E⊗e Jahn–Teller model with spin–orbit splitting: bounds on ⟨σz⟩

A doublet (σz = ±1, σ₊ = σ₋† = |↑⟩⟨↓|) couples to the two circular components a and b of an untruncated vibration. In units of a's quantum,
H = a†a + b†b + 0.25σz + 0.8(aσ₊ + a†σ₋) + 0.8(b†σ₊ + bσ₋).
Enclose ⟨σz⟩ in the lowest of the states that H connects to |0,1,↓⟩ (no quanta in a, one in b).

Bounds are rounded outwards (lower ones down, upper ones up), and pivots are rounded down. Widths come from the printed numbers.

aσ₊ annihilates |0,1,↓⟩, and b†σ₊ and a†σ₋ alternately generate |0,1,↓⟩, |0,2,↑⟩, |1,2,↓⟩, |1,3,↑⟩, |2,3,↓⟩, …. In this chain d(n) = ⟨n|H|n⟩ and β(n) = ⟨n−1|H|n⟩², counting sites from 0.
|j,j+1,↓⟩: d(2j) = j + (j+1) − 0.25 = 2j + 0.75, β(2j) = 0.64j.
|j,j+2,↑⟩: d(2j+1) = j + (j+2) + 0.25 = 2j + 2.25, β(2j+1) = 0.64(j+2).
Thus d = 0.75, 2.25, 2.75, 4.25, 4.75, 6.25, 6.75, 8.25, … and β = 0, 1.28, 0.64, 1.92, 1.28, 2.56, 1.92, 3.2, ….

The lowest state is a trial state for H + εσz, whose lowest level therefore obeys E(ε) ≤ E(0) + ε⟨σz⟩. So E(0) is needed from above, and E(±ε) from below. The state ψ = (50, −30, 11, −4, 1) has Σψ² = 3538 and Σdψ² = 1875 + 2025 + 332.75 + 68 + 4.75 = 4305.5, and the links subtract 2(1500√1.28 + 330√0.64 + 44√1.92 + 4√1.28) ≥ 4053.09, so ⟨H⟩ ≤ (4305.5 − 4053.09)/3538 ≤ 0.0714. Its own value of σz, (−2500 + 900 − 121 + 16 − 1)/3538 ≈ −0.482, is no bound.

For ε = 0.05, d(2j) = 2j + 0.7 and d(2j+1) = 2j + 2.3. For any weight q > 0, a link can lower the energy by at most qψ(n)² + (β/q)ψ(n−1)², by a completed square. So H ≥ diag R, with R(n) = d(n) − q(n) − β(n+1)/q(n+1) and q(0) = 0. The weights q(2j) = 1.6j and q(2j+1) = 1.25(j+2) give
R(2j) = 2j + 0.7 − 1.6j − 0.512 = 0.4j + 0.188,
R(2j+1) = 2j + 2.3 − 1.25(j+2) − 0.4 = 0.75j − 0.6.
Beyond site 4, R(n) ≥ R(5) = 0.9 ≥ x = 0.0462, so there the pivots of H − x, eliminated inwards by p(n) = d(n) − x − β(n+1)/p(n+1), are at least q(n). From q(5) = 5, rounding down:
p(4): 4.6538 − 2.56/5 → 4.1418
p(3): 4.2538 − 1.28/4.1418 → 3.9447
p(2): 2.6538 − 1.92/3.9447 → 2.167
p(1): 2.2538 − 0.64/2.167 → 1.9584
p(0): 0.6538 − 1.28/1.9584 → 0.0002
All are positive, so E(0.05) ≥ 0.0462.

For ε = −0.05, d(2j) = 2j + 0.8 and d(2j+1) = 2j + 2.2. The same q gives R(2j) = 0.4j + 0.288 and R(2j+1) = 0.75j − 0.7. Beyond site 4, R(n) ≥ R(5) = 0.8 ≥ x = 0.0945, and from q(5) = 5:
p(4): 4.7055 − 2.56/5 → 4.1935
p(3): 4.1055 − 1.28/4.1935 → 3.8002
p(2): 2.7055 − 1.92/3.8002 → 2.2002
p(1): 2.1055 − 0.64/2.2002 → 1.8146
p(0): 0.7055 − 1.28/1.8146 → 0.0001
So E(−0.05) ≥ 0.0945.

Hence ⟨σz⟩ ≥ (0.0462 − 0.0714)/0.05 = −0.504 and ⟨σz⟩ ≤ (0.0714 − 0.0945)/0.05 = −0.462. With more digits in the energies:
last site kept | ε | lower | upper | width/range of σz
2 | ±0.1 | −0.66 | 0.86 | 0.76
2 | ±0.01 | −1.93 | 0.96 | 1.4
2 | ±0.001 | −14.9 | 13.9 | 14
4 | ±0.1 | −0.512 | −0.451 | 0.031
4 | ±0.01 | −0.500 | −0.465 | 0.018
4 | ±0.001 | −0.63 | −0.33 | 0.15
9 | ±0.1 | −0.510 | −0.453 | 0.029
9 | ±0.01 | −0.4853 | −0.4795 | 0.0029
9 | ±0.001 | −0.48270 | −0.48213 | 2.9e-4

The curvature −E″(0) ≈ 0.57 adds about 0.57|ε| to the width at small ε, while errors in the energies are divided by |ε|. From the row with last site 9 and ε = ±0.001, −0.48270 ≤ ⟨σz⟩ ≤ −0.48213.